An acceptor in a spherical valence band in an exchange field

The Luttinger parameters are γ₁ = 1 and γ₂ = γ₃ = 0.25. With spin-3/2 matrices J, in effective atomic units, H = 0.8125p² − 0.25(p·J)² − J_z − 1/r. Enclose E, the lowest level with F_z = L_z + J_z = 1/2 and odd parity, in the 3D continuum.

Bounds are rounded outwards (lower ones down, upper ones up), and each ε up to which W ≥ 0 is proved is rounded down. Gaps and percentages come from the printed numbers.

The bands' inverse masses are 0.5 and 1.5. At p = 0 the states J_z = 3/2, 1/2, −1/2, −3/2 have energies −1.5, −0.5, 0.5 and 1.5, so the lowest edge is E₀ = −1.5. The kinetic energy is ½p·Gp for a 12×12 matrix G, whose symmetric choice has eigenvalues 0 (×4), 1.25 (×6) and 2.25 (×2). The momenta commute, so ½iε_abc J_c can be added to G_ab for free, which makes them 0.5 (×10) and 3.5 (×2).

The kinetic energy is at least 0.25p², and the sector's lowest Coulomb level has n = 2, so E ≥ −1/(2·0.5·2²) − 1.5 ≥ −1.7500. From above, the trial function r e^(−λr) with nℓ, m, spin = 2p, −1, 3/2 has ⟨H⟩ = 0.55λ² − 0.5λ − 1.5, and λ = 0.45 gives E ≤ −1.6136.

To prove E ≥ ε, show that H − ε has no negative eigenvalue. For a share t of the kinetic energy, write H − ε = [t(p² + λ²)/2 − 1/r] + W. The bracket is diagonal in the Sturmians, which are Coulomb functions with the common exponent λ and ⟨1/r⟩ = 1. Its entries are tλn − 1, with n = radial nodes + ℓ + 1, so only the first few are negative. W is a sum of squares ‖Xψ‖². Projecting each Xψ on a few Sturmians can only lower it, and leaves a finite matrix (Bazley–Fox).

Now every square is projected on n ≤ N + 1 and ℓ ≤ max ℓ + 1. The upper bound is Rayleigh–Ritz's on n ≤ N, with its own λ, and both are checked in interval arithmetic.
N | max ℓ | functions | λ | t | lower | upper | gap/binding | seconds, given λ
2 | 1 | 3 | 0.75 | 0.45 | −1.6290 | −1.6148 | 0.12 | 0.06
3 | 2 | 6 | 0.7 | 0.49 | −1.6246 | −1.6161 | 0.069 | 0.06
4 | 3 | 13 | 0.7 | 0.49 | −1.62298 | −1.62157 | 0.012 | 0.05
6 | 5 | 31 | 0.7 | 0.49 | −1.622545 | −1.622372 | 0.0014 | 0.06
8 | 6 | 53 | 0.7 | 0.49 | −1.622486 | −1.622443 | 3.5e-4 | 0.07
11 | 7 | 102 | 0.7 | 0.498 | −1.6224696 | −1.6224641 | 4.5e-5 | 0.1
15 | 8 | 162 | 0.7 | 0.498 | −1.62246665 | −1.62246553 | 9.1e-6 | 0.2
21 | 9 | 300 | 0.7 | 0.498 | −1.62246597 | −1.622465777 | 1.6e-6 | 0.4
29 | 11 | 524 | 0.7 | 0.498 | −1.622465831 | −1.622465791 | 3.3e-7 | 1
The binding energy obeys 0.122465791 ≤ E₀ − E ≤ 0.122465831, and relative gaps use its lower end. The earlier lower bound falls short of the best upper one by 104% (heaviest mass).

At N = 11 and ε = −1.6224696, W = ½p·(G − 0.498)p + diag(0.0004596, 1.0004596, 2.0004596, 3.0004596).

Keeping only the lowest angular momenta, at N = 11 and the same λ, with t searched afresh:
max ℓ | its weight in ψ at N = 29 (uncertified) | lower | upper
1 | 0.9632 | −1.6261 | −1.6165
3 | 0.0359 | −1.62264 | −1.62222
5 | 8.9e-4 | −1.6224743 | −1.6224583

At N = 11 and λ = 0.7, a small t leaves more Sturmians with tλn < 1, and a large t makes W ≥ 0 fail sooner:
t | 1/(tλ) | W ≥ 0 is proved up to ε = | lower
0.05 | 28.6 | −1.5123 | none found
0.1 | 14.3 | −1.5245 | none found
0.3 | 4.76 | −1.5735 | −1.622487
0.49 | 2.92 | −1.6201 | −1.6224701
0.498 | 2.87 | −1.6221 | −1.6224696

The best Ritz function's moments (uncertified), with the first trial's in brackets, are ⟨1/r⟩ ≈ 0.255 (0.225), ⟨r⟩ ≈ 5.00 (5.56), ⟨p²⟩ ≈ 0.278 (0.203), ⟨J_z⟩ ≈ 1.49 (1.50) and ⟨J_z²⟩ ≈ 2.24 (2.25).

Other levels, bounded the same way:
sector | level | lower | upper | level − E ≥ | ≤
F_z = 3/2, even | 1 | −2.09181 | −2.09175 | −0.46935 | −0.46928
F_z = 1/2, even | 1 | −1.56629 | −1.56627 | 0.05617 | 0.05620
F_z = 3/2, odd | 1 | −1.67764 | −1.67763 | −0.05518 | −0.05516

The sector's lowest level of H + gJ_z is concave in g, and its slope is the mean ⟨J_z⟩. So the chords between lower bounds at ±g and E ≤ −1.622465791 enclose that mean.
g | lower at g | lower at −g | mean ≥ | ≤
0.3 | −1.174766056 | −2.071260141 | 1.4923 | 1.4960
0.03 | −1.577629232 | −1.667312341 | 1.49455 | 1.49489
0.003 | −1.617981711 | −1.626950057 | 1.494693 | 1.494756